Three electrons on a ring with a well

Three electrons (ħ = m = 1) move in the continuum on a ring of circumference 4, with −2 ≤ x ≤ 2, in the potential v(x) = −0.2χ[−0.5, 0.5], where χ is 1 on its interval and 0 elsewhere. They have the softened Coulomb repulsion w(r) = 1/√(r² + 0.0625) along the chord r = (4/π)|sin(πΔx/4)|. E is the lowest doublet without flux. What does a flux Φ of half a quantum do?

Bounds, including those on w and one-electron levels, are rounded outwards (lower ones down, upper ones up). Gaps come from the printed numbers.

The lowest one-electron levels are:
Φ | orbital | free wavenumber | energy to first order in v | certified at least
0 | 1 | 0 | 0 − 0.050 | −0.054
0 | 2, 3 | ±(1/2)π | 1.234 − 0.050 ± 0.032 | 1.154, 1.215
0 | 4, 5 | ±π | 4.935 − 0.050 ± 0 | 4.884, 4.885
½ | 1, 2 | ±(1/4)π | 0.308 − 0.050 ± 0.045 | 0.210, 0.303
½ | 3, 4 | ±(3/4)π | 2.776 − 0.050 ± 0.015 | 2.712, 2.740
Dropping w gives E ≥ −2 × 0.054 + 1.154 = 1.046, and w ≥ w(4/π) ≥ 0.770 for each of three pairs raises that to 3.356.

A preliminary trial state gives E ≤ 4.8. Bazley's inequality w ≥ P[P(w + c)⁻¹P]⁻¹P − c holds for any projection P and shift c > 0. If P keeps the orbital products with energy under the cutoff 4.8 + 3c, all others stay at or above 4.8, and a finite matrix gives the bound. Projected singly, the pairs in the orbitals (1,1,2), even or odd under exchange, would trade means for harmonic means:
pair | number | ⟨w⟩ | 1/⟨1/(w + 0.7)⟩ − 0.7
(1,1) even | 1 | 1.504 | 1.244
(1,2) odd | 1.5 | 1.497 − 0.548 ≈ 0.949 | 0.914
(1,2) even | 0.5 | 1.497 + 0.548 ≈ 2.045 | 1.723
First order is about 1.046 + 1.504 + 1.5 × 0.949 + 0.5 × 2.045 ≈ 4.996. The cutoff 6.9 keeps 18 doublets and gives 4.720. The best trial state's main configurations in the first eight orbitals have these uncertified weights.
orbitals | energy | in that matrix's lowest state | in the best trial state
(1,1,2) | −2 × 0.054 + 1.154 = 1.046 | 0.9618 | 0.9504
(2,3,3) | 1.154 + 2 × 1.215 = 3.584 | 0.0264 | 0.0324
(1,2,5) | −0.054 + 1.154 + 4.885 = 5.985 | 0.0058 | 0.0075
(1,3,4) | −0.054 + 1.215 + 4.884 = 6.045 | 0.0056 | 0.0072
(2,4,4) | 1.154 + 2 × 4.884 = 10.922 | left out | 0.0006
(2,5,5) | 1.154 + 2 × 4.885 = 10.924 | left out | 0.0006
(1,2,2) | −0.054 + 2 × 1.154 = 2.254 | 0.0002 | 0.0004
all others | – | 0.0002 | 0.0009

Rayleigh–Ritz gives upper bounds, and gaps are relative to w's effect, 3.75.
c | cutoff | states | lower | upper | gap | time
0.7 | 6.9 | 18 | 4.720 | 4.814 | 2.5% | 30 ms
3 | 13.8 | 56 | 4.770 | 4.799 | 0.77% | 30 ms
7 | 25.8 | 144 | 4.7873 | 4.7926 | 0.14% | 40 ms
15 | 49.8 | 346 | 4.7905 | 4.7916 | 0.029% | 80 ms
30 | 94.8 | 930 | 4.791196 | 4.791281 | 0.0023% | 0.46 s
At the fixed cutoff 49.8, c = 0.75 gives 4.78574, c = 7.5 gives 4.78975, c = 15 gives 4.79052 and c = 16.5 gives only the omitted states' 49.8 − 3 × 16.5 = 0.3. Altogether 4.791196 ≤ E ≤ 4.791281.

The same method encloses the other states.
state | bound without w | main orbitals and weight | lower | upper | minus E
lowest quartet at Φ = 0 | 2.315 | (1,2,3), over 99% | 5.410596 | 5.410631 | [0.619315, 0.619435]
lowest doublet at Φ = ½ | 0.723 | (1,1,2), 95% | 4.480870 | 4.480955 | [−0.310411, −0.310241]
lowest quartet at Φ = ½ | 3.225 | (1,2,3), over 99% | 6.320155 | 6.320189 | [1.528874, 1.528993]
The flux lowers the ground state by between 0.310241 and 0.310411. The ground state is a doublet at both fluxes.

Other repulsions give:
w | ground state at Φ = 0 | at Φ = ½ | shift
0.1/√(r² + 0.0625) | doublet [1.43910, 1.43912] | doublet [1.11918, 1.11920] | [−0.31994, −0.31990]
0.25/√(r² + 0.0625) | doublet [2.01972, 2.01978] | doublet [1.70218, 1.70224] | [−0.31760, −0.31748]
0.5/√(r² + 0.0625) | doublet [2.96655, 2.96667] | doublet [2.65217, 2.65230] | [−0.31450, −0.31425]
1.5/√(r² + 0.0625) | doublet [6.53893, 6.53939] | doublet [6.23069, 6.23115] | [−0.30870, −0.30778]